Planar squeezing of a spin 10: bounds from sums of squares

How closely can a spin have both S_x = 11 and S_y = 0? The mean of (S_x − 11)² + 0.5 S_y² is that of H + 121. On the 21 states of S = 10, with [S_x, S_y] = iS_z,
H = S_x² + 0.5 S_y² − 22 S_x.
Bound the lowest eigenvalue E.

Bounds are rounded outwards (lower ones down, upper ones up). Gaps and percentages come from the printed numbers, unless stated otherwise.

A coherent state along the unit vector n has ⟨S_x²⟩ = 95 n_x² + 5, so ⟨H⟩ = 95 n_x² + 47.5 n_y² − 220 n_x + 7.5. At n = (1, 0, 0), E ≤ −117.500. At the unrounded minimum the curvatures of ⟨H⟩/S are 3.000 and 12.50, so harmonic fluctuations would lower its −117.5000 by (√12.50 − √3.000)²/4, to −118.3131 (uncertified). With m the projection on the unrounded best n, the states m = 9 and 8 lie 7.75 and 17.0 above m = 10, and |⟨10|H|8⟩| ≈ 3.45. Mixing m ≥ 8 gives E ≤ −118.1719, m ≥ 6 gives E ≤ −118.2276 and m ≥ 2 gives E ≤ −118.2302.

Berezin–Lieb. H is an integral over coherent-state projectors, which resolve the identity, of a function found by S_x → 11 n_x and S_x² → 11·11.5 n_x² − 5.5. So E is at least that function's minimum on the sphere. The function is 126.5 n_x² + 63.25 n_y² − 242 n_x − 8.25. Completing squares, E ≥ −8.25 − 121²/126.5 ≥ −123.990.

Real squares. Adding 0.05 times the Casimir S_x² + S_y² + S_z² = 110 gives H + 5.5 = 1.05 S_x² + 0.55 S_y² + 0.05 S_z² − 22 S_x. Completing each square, E ≥ −5.5 − 11²/1.05 ≥ −120.739. Equality would need the sharp values S_x ≈ 10.5, S_y = 0 and S_z = 0, against ΔS_y ΔS_z ≥ |⟨S_x⟩|/2 ≈ 5.25.

Complex squares are positive too, and bring in the commutators:
A = 1.108 S_x − 10.872, A†A = 1.227664 S_x² − 24.092352 S_x + 118.200384,
B = 0.108 S_z − 0.256 iS_y, B†B = 0.065536 S_y² + 0.011664 S_z² − 0.027648 S_x.
With 0.108 times the Casimir,
H + 11.88 = 1.108 S_x² + 0.608 S_y² + 0.108 S_z² − 22 S_x = A†A/1.108 + B†B/0.108 + r S_y² − 10.872²/1.108,
where r = 0.608 − 0.256²/0.108 ≈ 0.0012 > 0. So E ≥ −11.88 − 10.872²/1.108 ≥ −118.560.

Diagonalization gives E ≤ −118.230225, which is about 0.730 below the best coherent state's −117.5000. Gaps are shares of that 0.730. The ground state's unrounded moments give ⟨A†A/1.108⟩ ≈ 0.22, ⟨B†B/0.108⟩ ≈ 0.10 and ⟨r S_y²⟩ ≈ 0.0033. The harmonic estimate is too low by 11%. The best sums of squares of polynomials of degree d in the spin give these bounds, beside the (uncertified) moments of their dual solutions. Each row has its own certificate, which isn't printed, so d = 1 can beat the rounded squares above.
d | operators | E ≥ | gap | ⟨S_x²⟩ | ⟨S_y²⟩ | ⟨S_z²⟩ | ⟨S_x⟩ | time
1 | 4 | −118.556595 | 45% | 96.29 | 2.07 | 11.64 | 9.81 | 20 ms
2 | 9 | −118.230274 | 0.0067% | 98.35 | 2.77 | 8.88 | 9.91 | 50 ms
exact | – | −118.230226 | – | 98.35 | 2.77 | 8.88 | 9.91 | –

For other spins, with the linear terms multiplied by S/10, the energy, that scale and each method's gap are below. The row S = 10 uses the figures above, and the others unrounded ones.
S | E ≤ | scale | Berezin–Lieb | real squares | d = 1 | d = 2
5/2 | −6.970 | 0.0956 | 2376% | 619% | 186% | ≤0.01%
5 | −29.034 | 0.285 | 1190% | 427% | 88% | ≤0.01%
10 | −118.230 | 0.730 | 789% | 344% | 45% | 0.0067%
20 | −476.704 | 1.70 | 677% | 295% | 23% | ≤0.01%
40 | −1913.742 | 3.74 | 628% | 267% | 12% | ≤0.01%